Bounds on the magnetization of the Kondo lattice model on a chain with four-rings and three sites per cell at n = 1

Spin-½ electrons move on an infinite one-dimensional lattice with sites A, B and C in each cell. Each site i also has a localized spin ½, labelled i′. Each cell's bonds, with the far end's cell offset in brackets, are of three types:
  α: A–B, A–C
  β: A–A(1)
  γ: B–C(1)
Coordination numbers are 4 for A, and 2 for B and C.

  H = −Σ_bonds t T_ij + Σ_sites J_K S_i·S_i′,

with T_ij = Σ_σ (c†_iσ c_jσ + h.c.) and S_i the spin at i. Here t = 1 and J_K = 1. There is n = 1 electron per site. Let m be twice the total Sᶻ per site, and e(m) the lowest energy per site at that m. How large can m be in a ground state, with and without a field term −b m?

Bounds are rounded outwards (lower ones down, upper ones up), the lines' intercepts down and trial values Φ up; a tiny safety margin can shift even round values. Percentages come from the printed numbers, and the percentage of saturation is rounded up.

Lower bounds come from Anderson's argument. In a symmetry-averaged state equivalent terms have equal means, so one cell of H − 2bSᶻ has the same mean as any cluster operator h with the same total coefficient for each type of term. That mean is at least the lowest level of h over all particle numbers, or the sum of these if several clusters share h. The equivalent sites are B ~ C. The coefficients are optimized on the sites A0 B0 C1 (I) and A0 B0 A1 (II), and then on A0 B0 A1 C1, in 0.6 s a point. Sites are named by position, so B1 is site B of cell 1. Upper bounds are from matrix-product states of bond dimension up to 56. The gap between the two is given relative to the energy 0.720 that the lowest trial state gains over uncorrelated sites, filled at random so as to minimize just the on-site terms. These have energy −0.750.

At m = 1/3, with sites numbered from 1 as listed, the coefficients on three sites, at b = 0, round to
  h on I = −1.07 T_12 − T_23 + 2 S_2·S_2′.
  h on II = −0.93 T_12 − T_13 + S_1·S_1′.
With 0, 1, 2, … electrons the lowest levels are about 0.00, −2.40, −3.112, −3.112, −3.112, −2.40, 0.00 on I; 0.00, −1.79, −2.773, −2.773, −2.773, −1.79, 0.00 on II. The proved minima give e ≥ [−3.1121 − 2.7728]/3 ≥ −1.962.

At m = 5/3, the coefficients on three sites, at b = 3.26, round to
  h on I = −1.08 T_12 − T_23 + 0.48 S_2·S_2′ + 0.6 S_3·S_3′ − 1.08 Sᶻ_1 − 6.59 Sᶻ_2 − 2.31 Sᶻ_3 − 3.61 Sᶻ_2′ − 4.5 Sᶻ_3′.
  h on II = −0.92 T_12 − T_13 + 0.5 S_1·S_1′ + 0.5 S_3·S_3′ + 0.92 S_2·S_2′ − 3.18 Sᶻ_1 − 2.26 Sᶻ_3 − 3.25 Sᶻ_1′ − 3.27 Sᶻ_3′ − 4.14 Sᶻ_2 − 4.93 Sᶻ_2′.
The levels are about −4.06, −7.93, −8.772, −8.775, −8.772, −7.93, −4.06 on I; −5.73, −8.57, −10.031, −10.035, −10.031, −8.57, −5.73 on II. The proved minima give e ≥ [−8.7751 − 10.0351 + 3.26 × 5]/3 ≥ −0.837. A separate certificate, not shown, has less rounded coefficients, and its own minima over all particle numbers give −0.836.

The table's other lower bounds, including all those on 4 sites, come from separate certificates that are not shown. Unless stated otherwise, what follows uses the better lower bound in each row. Full polarization is m = 2. Each certificate holds at every m, as a line of slope b below e(m).
m | lower bound, 3 sites | lower bound, 4 sites | upper bound | gap | the better bound's line
0 | −1.962 | −1.662 | −1.470 | 27% | −1.662
1/3 | −1.962 | −1.653 | −1.453 | 28% | −1.663 + 0.029m
2/3 | −1.962 | −1.555 | −1.429 | 18% | −1.827 + 0.408m
1 | −1.916 | −1.418 | −1.300 | 16% | −1.83 + 0.412m
4/3 | −1.701 | −1.281 | −1.170 | 15% | −1.831 + 0.412m
5/3 | −0.836 | −0.836 | −0.669 | 23% | −6.265 + 3.257m
The fully polarized state is a single product state, with e(2) = 0.25 exactly.

Without a field, no line may lie above a trial energy at the ground state's m. Here the state with m = 0 reaches −1.470, so m ≤ (−1.470 + 1.830)/0.412 ≤ 0.88. That is 44% of saturation at most. By convexity and spin reversal e(0) is the minimum, so full polarization costs at least 0.250 + 1.470 = 1.72 and at most 0.250 + 1.662 = 1.912 per site. To beat the state with m = 5/3, saturation needs b ≥ (0.250 + 0.669)/(1/3) ≥ 2.757.

In a field, m minimizes e − bm. A line a + sm and a trial value Φ of e − bm then require a + (s − b)m ≤ Φ.
  At b = 0.7 the state with m = 4/3 reaches −2.103, so m ≥ (−2.103 + 1.830)/(0.412 − 0.7) ≥ 0.94 and m ≤ (−2.103 + 6.265)/(3.257 − 0.7) ≤ 1.63.
  At b = 1.3 the state with m = 4/3 reaches −2.903, so m ≥ (−2.903 + 1.830)/(0.412 − 1.3) ≥ 1.20 and m ≤ (−2.903 + 6.265)/(3.257 − 1.3) ≤ 1.72.
  At b = 2 the state with m = 5/3 reaches −4.002, so m ≥ (−4.002 + 1.830)/(0.412 − 2) ≥ 1.36 and m ≤ (−4.002 + 6.265)/(3.257 − 2) ≤ 1.81.
  At b = 2.6 the state with m = 5/3 reaches −5.002, so m ≥ (−5.002 + 1.830)/(0.412 − 2.6) ≥ 1.44 and m ≤ (−5.002 + 6.265)/(3.257 − 2.6) ≤ 1.93.

Convexity also brackets the field that holds a given m between chords (lower limits under 0.01 are left out):
  m = 1/3: b ≤ (−1.170 + 1.653) ≤ 0.49
  m = 2/3: b ≤ (−1.170 + 1.555)/(2/3) ≤ 0.58
  m = 1: b ≥ (−1.418 + 1.453)/(2/3) ≥ 0.05 and b ≤ (−1.170 + 1.418)/(1/3) ≤ 0.75
  m = 4/3: b ≥ (−1.281 + 1.429)/(2/3) ≥ 0.22 and b ≤ (−0.669 + 1.281)/(1/3) ≤ 1.84
  m = 5/3: b ≥ (−0.836 + 1.170)/(1/3) ≥ 1.00 and b ≤ (0.250 + 0.836)/(1/3) ≤ 3.26